Random springs in a harmonic cross-linked ladder: the zero-point energy

Atoms of mass 1 on the infinite cross-linked ladder (two legs, with both diagonals in every square) have one displacement x each. A site has 2 leg bonds, 1 rung bond and 2 diagonal bonds. A bond costs ½K(x_i − x_j)², with K = 2 (leg), 1 (rung) and 6 (diagonal). Independently, with probability 2/3, each rung bond has its stiffness multiplied by 1/4.
Bound the quantum ground-state energy per atom, e, with ħ = 1.

Bounds and ranges, including those in percent, are rounded outwards (lower ends down, upper ends up). Gaps and other percentages come from the printed bounds.

Let ξ = 1 or 1/4 be the factor on a rung bond's stiffness, so that ξ_k = ⟨ξᵏ⟩ = 1/2, 3/8, 11/32, 43/128. With D the force-constant matrix in mass-weighted coordinates, e = ½ tr √D per atom. This is 1.947171 to 1.947240 if every ξ = 1, and 1.899936 to 1.900005 if every ξ = 1/4. It is jointly concave in the ξ's and, as a trace norm, jointly convex in their square roots. By Jensen's inequality, the uniform crystal with ξ = 1/2 gives e ≤ 1.91603, and that with ξ = 4/9 = ⟨√ξ⟩² gives e ≥ 1.91242. Raising one ξ lowers D^(−1/2), and with it the slope of e in any other, so e is also concave in the probability. Two pure domains thus give e ≥ 1/3 × 1.947171 + 2/3 × 1.899936 ≥ 1.91568.

At most μ₀ = 1 mode per atom can have ω > 0. The moments μ_k = tr Dᵏ per atom are sums over closed walks on the springs. Staying on one has the weight K(1/m_i + 1/m_j), and stepping to another at the same atom ±K/m. Using one rung bond j times brings a factor ξ_j:
μ₁ = 16 + ξ₁ = 33/2
μ₂ = 336 + 32ξ₁ + 2ξ₂ = 1411/4
μ₃ = 7936 + 864ξ₁ + 96ξ₂ + 4ξ₃ = 67243/8
μ₄ = 201472 + 22528ξ₁ + 3328ξ₂ + 128ξ₁² + 256ξ₃ + 8ξ₄ = 3425707/16

Now 2e sums ω over the modes, and μ_k sums ω²ᵏ. By Hölder's inequality, e ≤ ½√(μ₀μ₁) ≤ 2.0311 and e ≥ ½√(μ₁³/μ₂) ≥ 1.7842. Polynomials that are nonnegative for ω ≥ 0 and have no odd power beyond ω, summed over the modes, do better:
(ω − 3)²(ω − 5)²(ω² + 16ω + 79) = ω⁶ − 83ω⁴ + 3811ω² − 15360ω + 17775 ≥ 0, so 30720e ≤ 17775μ₀ + 3811μ₁ − 83μ₂ + μ₃, or e ≤ 1.9461.
ω(ω − 4)²(ω − 5)²(101ω³ + 1818ω² + 11821ω + 29160) = 101ω⁸ − 8682ω⁶ + 291381ω⁴ − 5769200ω² + 11664000ω ≥ 0, so 23328000e ≥ 5769200μ₁ − 291381μ₂ + 8682μ₃ − 101μ₄, or e ≥ 1.8757.

Such polynomials with n double roots need the moments up to μ_2n, and the best roots are Gauss nodes. The moments are exact, from an expansion in the fluctuations of ξ with the listed number of terms.
n | μ_2n/μ_(2n−1) | terms | e ≥ | e ≤ | gap/upper bound | seconds from n − 1 to n
2 | 25.5 | 20 | 1.880 | 1.945 | 3.3% | 0.002
3 | 27.5 | 44 | 1.898 | 1.929 | 1.6% | 0.002
4 | 28.8 | 88 | 1.9052 | 1.9222 | 0.88% | 0.002
5 | 29.6 | 168 | 1.9091 | 1.9199 | 0.56% | 0.003
6 | 30.1 | 310 | 1.9109 | 1.9187 | 0.41% | 0.004
8 | 30.8 | 980 | 1.9130 | 1.9173 | 0.22% | 0.008
10 | 31.1 | 2914 | 1.91397 | 1.91672 | 0.14% | 0.02
12 | 31.3 | 8334 | 1.91451 | 1.91642 | 0.10% | 0.06
14 | 31.4 | 23218 | 1.91483 | 1.91624 | 0.074% | 0.2
16 | 31.5 | 63524 | 1.91504 | 1.91612 | 0.056% | 0.5
The moments haven't caught up with the lower and upper bounds from uniform crystals, and 1.91568 ≤ e ≤ 1.91603.

The random mixture lies at most 0.019% above two pure domains. At other probabilities, with n = 15 or the domains for the lower bound:
probability | μ₁ | μ₂ | e ≥ | e ≤ | excess over domains
0.1 | 16.925 | 367.4125 | 1.94244 (domains) | 1.94293 | at most 0.025%
0.25 | 16.8125 | 363.53125 | 1.93536 (domains) | 1.93585 | at most 0.026%
0.5 | 16.625 | 357.0625 | 1.92355 (domains) | 1.92405 | at most 0.026%
0.75 | 16.4375 | 350.59375 | 1.91174 (domains) | 1.91224 | at most 0.026%
0.9 | 16.325 | 346.7125 | 1.90465 (domains) | 1.90514 | at most 0.026%